A lower bound worked in full for AsH₂⁻, (4e, 4o)

The model geometry is C2v, with these bond lengths in Å: each As–H 1.55. Angle: H1–As–H2 90°. H is the Coulomb Hamiltonian of 4 electrons in the 4 natural orbitals of a ¹A₁ CASSCF/def2-TZVP solution, with 16 inner orbitals (8 a₁, 1 a₂, 4 b₁, 3 b₂) kept full.

Orbitals (C2v labels; main atomic weights):
1 (a₁): σ(As–H); As 4p 53%, H 1s 46%
2 (b₂): σ(As–H); H 1s 57%, As 4p 42%
3 (b₂): σ*(As–H); As 4p 55%, H 1s 42%
4 (a₁): σ*(As–H); H 1s 45%, As 4p 37%

With E_pq = Σ_σ a†_pσ a_qσ, and leaving out the constant energy of the nuclei and inner orbitals, H = Σ h_pq E_pq + ½ Σ (pq|rs)(E_pq E_rs − δ_qr E_ps). The integrals below, rounded to whole millihartrees (mEh), define this finite model, whose lower bounds say nothing about the continuum. Those not related to them by permutation symmetry are zero.
h₁₁ = −1297, h₂₂ = −1286, h₃₃ = −745, h₄₄ = −755, h₁₄ = −18, h₂₃ = 67
(11|11) = 395, (22|22) = 402, (33|33) = 394, (44|44) = 443, (11|22) = 383, (11|33) = 367, (11|44) = 406, (22|33) = 384, (22|44) = 403, (33|44) = 393
(12|12) = 107, (13|13) = 57, (14|14) = 74, (23|23) = 82, (24|24) = 73, (34|34) = 104
(11|14) = 16, (11|23) = −45, (12|13) = −65, (12|24) = 72, (12|34) = −98, (13|24) = −61, (13|34) = 69, (14|22) = 38, (14|23) = −62, (14|33) = 32, (14|44) = 32, (22|23) = −41, (23|33) = −26, (23|44) = −60, (24|34) = −78

Enclose its lowest singlet energy E by a trial state and a certificate short enough to check.

Energy bounds are rounded outwards (lower ones down, upper ones up), and floors on eigenvalues and the certificate's constant are rounded down. Gaps come from the printed energies.

The determinant Φ with occupations |2200⟩ has E₀ = 2h₁₁ + 2h₂₂ + (11|11) + (22|22) + 4(11|22) − 2(12|12) = −3051. These orthogonal functions have its spin:
E₃₂²Φ/2, with coupling to Φ (23|23) = 82, lies −2h₂₂ + 2h₃₃ − (22|22) + (33|33) − 4(11|22) + 4(11|33) + 2(12|12) − 2(13|13) = 1110 above it
E₄₁²Φ/2, with coupling to Φ (14|14) = 74, lies −2h₁₁ + 2h₄₄ − (11|11) + (44|44) − 4(11|22) + 4(22|44) + 2(12|12) − 2(24|24) = 1280 above it
E₃₁E₄₂Φ, with squared norm 4 and coupling to Φ 4(13|24) − 2(14|23) = −120
E₄₂²Φ/2, with coupling to Φ (24|24) = 73
E₃₁²Φ/2, with coupling to Φ (13|13) = 57
On Φ and these, H − E₀ has the lower triangle [0; 82, 1110; 74, 0, 1280; −120, 320, 320, 5002; 73, 104, 107, −48, 1261; 57, 107, 104, −48, 0, 1157]. The coefficients 1, −0.07, −0.06, 0.03, −0.04, −0.04 give E ≤ −3051 − 19.6136/1.0153 ≤ −3070.31. Full CI, which is numerically exact, gives E ≤ −3082.528, so the correlation energy E₀ − E is 31.528 mEh.

On 4 electrons, H is a sum over pairs of K = (h + h′)/3 + v, where h and h′ act on the pair's two electrons and v is their repulsion. A singlet has on average 3 singlet and 3 triplet pairs. Each costs at least K's lowest eigenvalue for its spin (the D condition). The normalized pair 11 has 2×(−1297)/3 + 395 = −469.7, and 12 has (−1297 − 1286)/3 + 383 ± 107. Here are K's blocks, as rounded lower triangles, each with a floor on its eigenvalues that was proved by exact elimination.
Singlet 11, 14, 22, 23, 33, 44: [−469.7; 14.1, −204.0; 107.0, 101.8, −455.3; −91.9, −159.0, −26.4, −211.0; 57.0, 97.6, 82.0, −5.2, −102.7; 74.0, 36.8, 73.0, −110.3, 104.0, −60.3] ≥ −596.0
Singlet 12, 13, 24, 34: [−371.0; −87.7, −256.7; 104.0, −160.0, −204.3; −123.0, 95.0, −115.7, −3.0] ≥ −433.9
Triplet 12, 13, 24, 34: [−585.0; 42.3, −370.7; 40.0, −36.0, −350.3; 1.0, 43.0, 40.3, −211.0] ≥ −602.3
Triplet 14, 23: [−352.0; −37.0, −375.0] ≥ −402.3
So E ≥ −3×596.0 − 3×602.3 = −3594.9, a gap of 1625% of the correlation energy.

Holes give the Q condition. The full shell has the Fock elements F₁₁ = −1297 + 395 + 2×383 − 107 + 2×367 − 57 + 2×406 − 74 = 1172, F₂₂ = −1286 + 402 + 2×383 − 107 + 2×384 − 82 + 2×403 − 73 = 1194, F₃₃ = −745 + 394 + 2×367 − 57 + 2×384 − 82 + 2×393 − 104 = 1694, F₄₄ = −755 + 443 + 2×406 − 74 + 2×403 − 73 + 2×393 − 104 = 1841, F₁₄ = 29 and F₂₃ = −67, and the energy tr(h + F) = 1818. Its 4 holes have −F for h and the same repulsion, and form 3 singlet and 3 triplet pairs.
Singlet 11, 14, 22, 23, 33, 44: [−386.3; 9.0, −524.3; 107.0, 101.8, −394.0; −91.9, −159.0, −26.4, −496.7; 57.0, 97.6, 82.0, −5.2, −735.3; 74.0, 31.6, 73.0, −110.3, 104.0, −784.3] ≥ −900.0
Singlet 12, 13, 24, 34: [−298.7; −87.7, −531.3; 100.3, −160.0, −535.7; −123.0, 91.3, −115.7, −681.3] ≥ −754.6
Triplet 12, 13, 24, 34: [−512.7; 42.3, −645.3; 43.7, −36.0, −681.7; 1.0, 46.7, 40.3, −889.3] ≥ −908.3
Triplet 14, 23: [−672.3; −37.0, −660.7] ≥ −704.0
So E ≥ 1818 − 3×900.0 − 3×908.3 = −3606.9, a gap of 1663%.

Subtracting squares first does better. Let γ_pq = ⟨E_pq⟩ and Γ_pq,rs = Σ_στ ⟨a†_pσ a†_qτ a_sτ a_rσ⟩ = Γ_qp,sr = Γ_rs,pq in a real state, so that ⟨H⟩ = Σ h_pq γ_pq + ½ Σ (pr|qs) Γ_pq,rs. ‖B‖² is ⟨B†B⟩ summed over any spin components, P†_pq = a†_p↑a†_q↓ + a†_q↑a†_p↓ (one term if p = q), and σ_pq = a†_p σ a_q with Pauli's matrices.
s₁ = ‖P†₁₂ − 0.88P†₁₃ + 0.8P†₂₄ − 0.12P†₃₄‖² = 4.8576 − 1.7744γ₁₁ − 1.64γ₂₂ − 0.7888γ₃₃ − 0.6544γ₄₄ − 1.8112γ₁₄ + 1.952γ₂₃ + Γ₁₂,₁₂ + Γ₁₂,₂₁ + 0.7744Γ₁₃,₁₃ + 0.7744Γ₁₃,₃₁ + 0.64Γ₂₄,₂₄ + 0.64Γ₂₄,₄₂ + 0.0144Γ₃₄,₃₄ + 0.0144Γ₃₄,₄₃ − 1.76Γ₁₂,₁₃ + 1.6Γ₁₂,₂₄ − 1.76Γ₁₂,₃₁ − 0.24Γ₁₂,₃₄ + 1.6Γ₁₂,₄₂ − 0.24Γ₁₂,₄₃ − 1.408Γ₁₃,₂₄ + 0.2112Γ₁₃,₃₄ − 1.408Γ₁₃,₄₂ + 0.2112Γ₁₃,₄₃ − 0.192Γ₂₄,₃₄ − 0.192Γ₂₄,₄₃
s₂ = ‖P†₂₂ + 0.99P†₁₁ + 0.15P†₄₄ + 0.13P†₃₃‖² = 2.0195 − 0.9801γ₁₁ − γ₂₂ − 0.0169γ₃₃ − 0.0225γ₄₄ + 0.49005Γ₁₁,₁₁ + 0.5Γ₂₂,₂₂ + 0.00845Γ₃₃,₃₃ + 0.01125Γ₄₄,₄₄ + 0.99Γ₁₁,₂₂ + 0.1287Γ₁₁,₃₃ + 0.1485Γ₁₁,₄₄ + 0.13Γ₂₂,₃₃ + 0.15Γ₂₂,₄₄ + 0.0195Γ₃₃,₄₄
s₃ = ‖P†₁₄ − 0.85P†₂₃ + 0.7P†₂₂ + 0.08P†₃₃‖² = 3.9414 − γ₁₁ − 1.2125γ₂₂ − 0.7289γ₃₃ − γ₄₄ + 1.326γ₂₃ + Γ₁₄,₁₄ + Γ₁₄,₄₁ + 0.245Γ₂₂,₂₂ + 0.7225Γ₂₃,₂₃ + 0.7225Γ₂₃,₃₂ + 0.0032Γ₃₃,₃₃ + 1.4Γ₁₄,₂₂ − 1.7Γ₁₄,₂₃ − 1.7Γ₁₄,₃₂ + 0.16Γ₁₄,₃₃ − 1.19Γ₂₂,₂₃ + 0.056Γ₂₂,₃₃ − 0.136Γ₂₃,₃₃
s₄ = ‖P†₁₂ + 0.9P†₁₃ − 0.27P†₂₄ − 0.1P†₃₄‖² = 3.7858 − 1.81γ₁₁ − 1.0729γ₂₂ − 0.82γ₃₃ − 0.0829γ₄₄ + 0.72γ₁₄ − 1.854γ₂₃ + Γ₁₂,₁₂ + Γ₁₂,₂₁ + 0.81Γ₁₃,₁₃ + 0.81Γ₁₃,₃₁ + 0.0729Γ₂₄,₂₄ + 0.0729Γ₂₄,₄₂ + 0.01Γ₃₄,₃₄ + 0.01Γ₃₄,₄₃ + 1.8Γ₁₂,₁₃ − 0.54Γ₁₂,₂₄ + 1.8Γ₁₂,₃₁ − 0.2Γ₁₂,₃₄ − 0.54Γ₁₂,₄₂ − 0.2Γ₁₂,₄₃ − 0.486Γ₁₃,₂₄ − 0.18Γ₁₃,₃₄ − 0.486Γ₁₃,₄₂ − 0.18Γ₁₃,₄₃ + 0.054Γ₂₄,₃₄ + 0.054Γ₂₄,₄₃
s₅ = ‖P†₂₃ − 0.74P†₁₄ − 0.7P†₁₁ − 0.07P†₄₄‖² = 3.5901 − 1.0376γ₁₁ − γ₂₂ − γ₃₃ − 0.5525γ₄₄ − 1.1396γ₁₄ + 0.245Γ₁₁,₁₁ + 0.5476Γ₁₄,₁₄ + 0.5476Γ₁₄,₄₁ + Γ₂₃,₂₃ + Γ₂₃,₃₂ + 0.00245Γ₄₄,₄₄ + 1.036Γ₁₁,₁₄ − 1.4Γ₁₁,₂₃ + 0.049Γ₁₁,₄₄ − 1.48Γ₁₄,₂₃ − 1.48Γ₁₄,₃₂ + 0.1036Γ₁₄,₄₄ − 0.14Γ₂₃,₄₄
s₆ = ‖σ₂₃ − 0.91σ₁₄ + 0.13σ₄₁ − 0.13σ₃₂‖² = 0.0507γ₁₁ + 0.0507γ₂₂ + 3γ₃₃ + 2.4843γ₄₄ − 1.69Γ₁₄,₁₄ − 0.845Γ₁₄,₄₁ − 2.0338Γ₂₃,₂₃ − 1.0169Γ₂₃,₃₂ + 0.7098Γ₁₁,₄₄ − 0.9932Γ₁₂,₃₄ − 0.4966Γ₁₂,₄₃ + 3.7076Γ₁₃,₂₄ + 1.8538Γ₁₃,₄₂ + 0.78Γ₂₂,₃₃
s₇ = ‖σ₂₄ − 0.89σ₁₃ − 0.11σ₄₂ + 0.09σ₃₁‖² = 0.0243γ₁₁ + 0.0363γ₂₂ + 2.3763γ₃₃ + 3γ₄₄ − 1.6004Γ₁₃,₁₃ − 0.8002Γ₁₃,₃₁ − 2.0242Γ₂₄,₂₄ − 1.0121Γ₂₄,₄₂ + 0.4806Γ₁₁,₃₃ − 0.3758Γ₁₂,₃₄ − 0.7516Γ₁₂,₄₃ + 3.5996Γ₁₄,₂₃ + 1.7998Γ₁₄,₃₂ + 0.66Γ₂₂,₄₄
s₈ = ‖P†₂₄ + 0.6P†₁₃ − 0.27P†₁₂ + 0.03P†₃₄‖² = 2.8676 − 0.4329γ₁₁ − 1.0729γ₂₂ − 0.3609γ₃₃ − 1.0009γ₄₄ + 0.504γ₁₄ + 0.264γ₂₃ + 0.0729Γ₁₂,₁₂ + 0.0729Γ₁₂,₂₁ + 0.36Γ₁₃,₁₃ + 0.36Γ₁₃,₃₁ + Γ₂₄,₂₄ + Γ₂₄,₄₂ + 0.0009Γ₃₄,₃₄ + 0.0009Γ₃₄,₄₃ − 0.324Γ₁₂,₁₃ − 0.54Γ₁₂,₂₄ − 0.324Γ₁₂,₃₁ − 0.0162Γ₁₂,₃₄ − 0.54Γ₁₂,₄₂ − 0.0162Γ₁₂,₄₃ + 1.2Γ₁₃,₂₄ + 0.036Γ₁₃,₃₄ + 1.2Γ₁₃,₄₂ + 0.036Γ₁₃,₄₃ + 0.06Γ₂₄,₃₄ + 0.06Γ₂₄,₄₃
s₉ = ‖E₂₃ − 0.75E₁₄ + 0.15E₃₂ − 0.14E₄₁‖² = 0.0196γ₁₁ + 0.0225γ₂₂ + γ₃₃ + 0.5625γ₄₄ + 0.5821Γ₁₄,₄₁ + 1.0225Γ₂₃,₃₂ + 0.21Γ₁₁,₄₄ − 0.505Γ₁₂,₄₃ − 1.542Γ₁₃,₄₂ + 0.3Γ₂₂,₃₃

In ⟨H⟩ − 93s₁ − 106s₂ − 89s₃ − 26.2s₄ − 82s₅ − 49.8s₆ − 57.8s₇ − 5s₈ − 8s₉, these coefficients change:
constant: −4.8576×93 − 2.0195×106 − 3.9414×89 − 3.7858×26.2 − 3.5901×82 − 2.8676×5 ≥ −1424.53
γ₁₁: −1297 + 1.7744×93 + 0.9801×106 + 89 + 1.81×26.2 + 1.0376×82 − 0.0507×49.8 − 0.0243×57.8 + 0.4329×5 − 0.0196×8 ≈ −808.51
γ₂₂: −1286 + 1.64×93 + 106 + 1.2125×89 + 1.0729×26.2 + 82 − 0.0507×49.8 − 0.0363×57.8 + 1.0729×5 − 0.0225×8 ≈ −808.9
γ₃₃: −745 + 0.7888×93 + 0.0169×106 + 0.7289×89 + 0.82×26.2 + 82 − 3×49.8 − 2.3763×57.8 + 0.3609×5 − 8 ≈ −794.44
γ₄₄: −755 + 0.6544×93 + 0.0225×106 + 89 + 0.0829×26.2 + 0.5525×82 − 2.4843×49.8 − 3×57.8 + 1.0009×5 − 0.5625×8 ≈ −851.89
γ₁₄: −36 + 1.8112×93 − 0.72×26.2 + 1.1396×82 − 0.504×5 ≈ 204.5
γ₂₃: 134 − 1.952×93 − 1.326×89 + 1.854×26.2 − 0.264×5 ≈ −118.3
Γ₁₁,₁₁: 197.5 − 0.49005×106 − 0.245×82 ≈ 125.46
Γ₁₂,₁₂: 383 − 93 − 26.2 − 0.0729×5 ≈ 263.44
Γ₁₂,₂₁: 107 − 93 − 26.2 − 0.0729×5 ≈ −12.56
Γ₁₃,₁₃: 367 − 0.7744×93 − 0.81×26.2 + 1.6004×57.8 − 0.36×5 ≈ 364.46
Γ₁₃,₃₁: 57 − 0.7744×93 − 0.81×26.2 + 0.8002×57.8 − 0.36×5 ≈ 8.21
Γ₁₄,₁₄: 406 − 89 − 0.5476×82 + 1.69×49.8 ≈ 356.26
Γ₁₄,₄₁: 74 − 89 − 0.5476×82 + 0.845×49.8 − 0.5821×8 ≈ −22.48
Γ₂₂,₂₂: 201 − 0.5×106 − 0.245×89 ≈ 126.2
Γ₂₃,₂₃: 384 − 0.7225×89 − 82 + 2.0338×49.8 ≈ 338.98
Γ₂₃,₃₂: 82 − 0.7225×89 − 82 + 1.0169×49.8 − 1.0225×8 ≈ −21.84
Γ₂₄,₂₄: 403 − 0.64×93 − 0.0729×26.2 + 2.0242×57.8 − 5 ≈ 453.57
Γ₂₄,₄₂: 73 − 0.64×93 − 0.0729×26.2 + 1.0121×57.8 − 5 ≈ 65.07
Γ₃₃,₃₃: 197 − 0.00845×106 − 0.0032×89 ≈ 195.82
Γ₃₄,₃₄: 393 − 0.0144×93 − 0.01×26.2 − 0.0009×5 ≈ 391.39
Γ₃₄,₄₃: 104 − 0.0144×93 − 0.01×26.2 − 0.0009×5 ≈ 102.39
Γ₄₄,₄₄: 221.5 − 0.01125×106 − 0.00245×82 ≈ 220.11
Γ₁₁,₁₄: 32 − 1.036×82 ≈ −52.95
Γ₁₁,₂₂: 107 − 0.99×106 = 2.06
Γ₁₁,₂₃: −130 + 1.4×82 = −15.2
Γ₁₁,₃₃: 57 − 0.1287×106 − 0.4806×57.8 ≈ 15.58
Γ₁₁,₄₄: 74 − 0.1485×106 − 0.049×82 − 0.7098×49.8 − 0.21×8 ≈ 17.21
Γ₁₂,₁₃: −90 + 1.76×93 − 1.8×26.2 + 0.324×5 = 28.14
Γ₁₂,₂₄: 144 − 1.6×93 + 0.54×26.2 + 0.54×5 ≈ 12.05
Γ₁₂,₃₁: −130 + 1.76×93 − 1.8×26.2 + 0.324×5 = −11.86
Γ₁₂,₃₄: −122 + 0.24×93 + 0.2×26.2 + 0.9932×49.8 + 0.3758×57.8 + 0.0162×5 ≈ −23.18
Γ₁₂,₄₂: 76 − 1.6×93 + 0.54×26.2 + 0.54×5 ≈ −55.95
Γ₁₂,₄₃: −124 + 0.24×93 + 0.2×26.2 + 0.4966×49.8 + 0.7516×57.8 + 0.0162×5 + 0.505×8 ≈ −24.15
Γ₁₃,₂₄: −196 + 1.408×93 + 0.486×26.2 − 3.7076×49.8 − 1.2×5 ≈ −242.96
Γ₁₃,₃₄: 138 − 0.2112×93 + 0.18×26.2 − 0.036×5 ≈ 122.89
Γ₁₃,₄₂: −124 + 1.408×93 + 0.486×26.2 − 1.8538×49.8 − 1.2×5 + 1.542×8 ≈ −66.31
Γ₁₃,₄₃: 64 − 0.2112×93 + 0.18×26.2 − 0.036×5 ≈ 48.89
Γ₁₄,₂₂: 144 − 1.4×89 = 19.4
Γ₁₄,₂₃: −196 + 1.7×89 + 1.48×82 − 3.5996×57.8 ≈ −131.4
Γ₁₄,₃₂: −122 + 1.7×89 + 1.48×82 − 1.7998×57.8 ≈ 46.63
Γ₁₄,₃₃: 138 − 0.16×89 = 123.76
Γ₁₄,₄₄: 64 − 0.1036×82 ≈ 55.5
Γ₂₂,₂₃: −82 + 1.19×89 = 23.91
Γ₂₂,₃₃: 82 − 0.13×106 − 0.056×89 − 0.78×49.8 − 0.3×8 ≈ 21.99
Γ₂₂,₄₄: 73 − 0.15×106 − 0.66×57.8 ≈ 18.95
Γ₂₃,₃₃: −52 + 0.136×89 ≈ −39.9
Γ₂₃,₄₄: −156 + 0.14×82 = −144.52
Γ₂₄,₃₄: −120 + 0.192×93 − 0.054×26.2 − 0.06×5 ≈ −103.86
Γ₂₄,₄₃: −156 + 0.192×93 − 0.054×26.2 − 0.06×5 ≈ −139.86
Γ₃₃,₄₄: 104 − 0.0195×106 ≈ 101.93
Sharing each, unrounded, among its equal moments gives new integrals, and a new K.
Singlet 11, 14, 22, 23, 33, 44: [−288.08; 10.76, −219.69; 2.06, 13.72, −286.87; −10.75, −42.38, −10.98, −217.31; 15.58, 87.51, 21.99, −56.09, −137.99; 17.21, 87.45, 18.95, −102.19, 101.93, −127.72] ≥ −290.70
Singlet 12, 13, 24, 34: [−288.26; −11.58, −161.64; 12.13, −154.63, −34.96; −23.66, 119.98, −141.57, −54.99] ≥ −290.68
Triplet 12, 13, 24, 34: [−263.13; 0.28, −178.06; −0.08, −88.33, −165.10; 0.48, 2.92, −1.72, −259.78] ≥ −263.21
Triplet 14, 23: [−174.73; −89.01, −173.62] ≥ −263.20
So E ≥ −1424.53 − 3×290.70 − 3×263.21 = −3086.26, a gap of 12%, and with the short trial state −3086.26 ≤ E ≤ −3070.31.

What each square buys, with the weights optimized afresh each time:
square | E ≥ with those up to it | E ≥ with all but it
s₁ | −3335 | −3319
s₂ | −3186.6 | −3288
s₃ | −3173.8 | −3148.4
s₄ | −3153.6 | −3131.0
s₅ | −3125.3 | −3131.0
s₆ | −3110.4 | −3108.4
s₇ | −3088.3 | −3109.7
s₈ | −3087.2 | −3087.2
s₉ | −3085.2 | −3087.2

A semidefinite program over all squares of aa, a†a† and a†a (DQG) certifies −3083.061 (a gap of 1.7%, in 0.02 s). Adding T1 and T2′, the sums of two squares of cubic operators whose three-electron terms cancel, gives −3082.529 (exact but for rounding).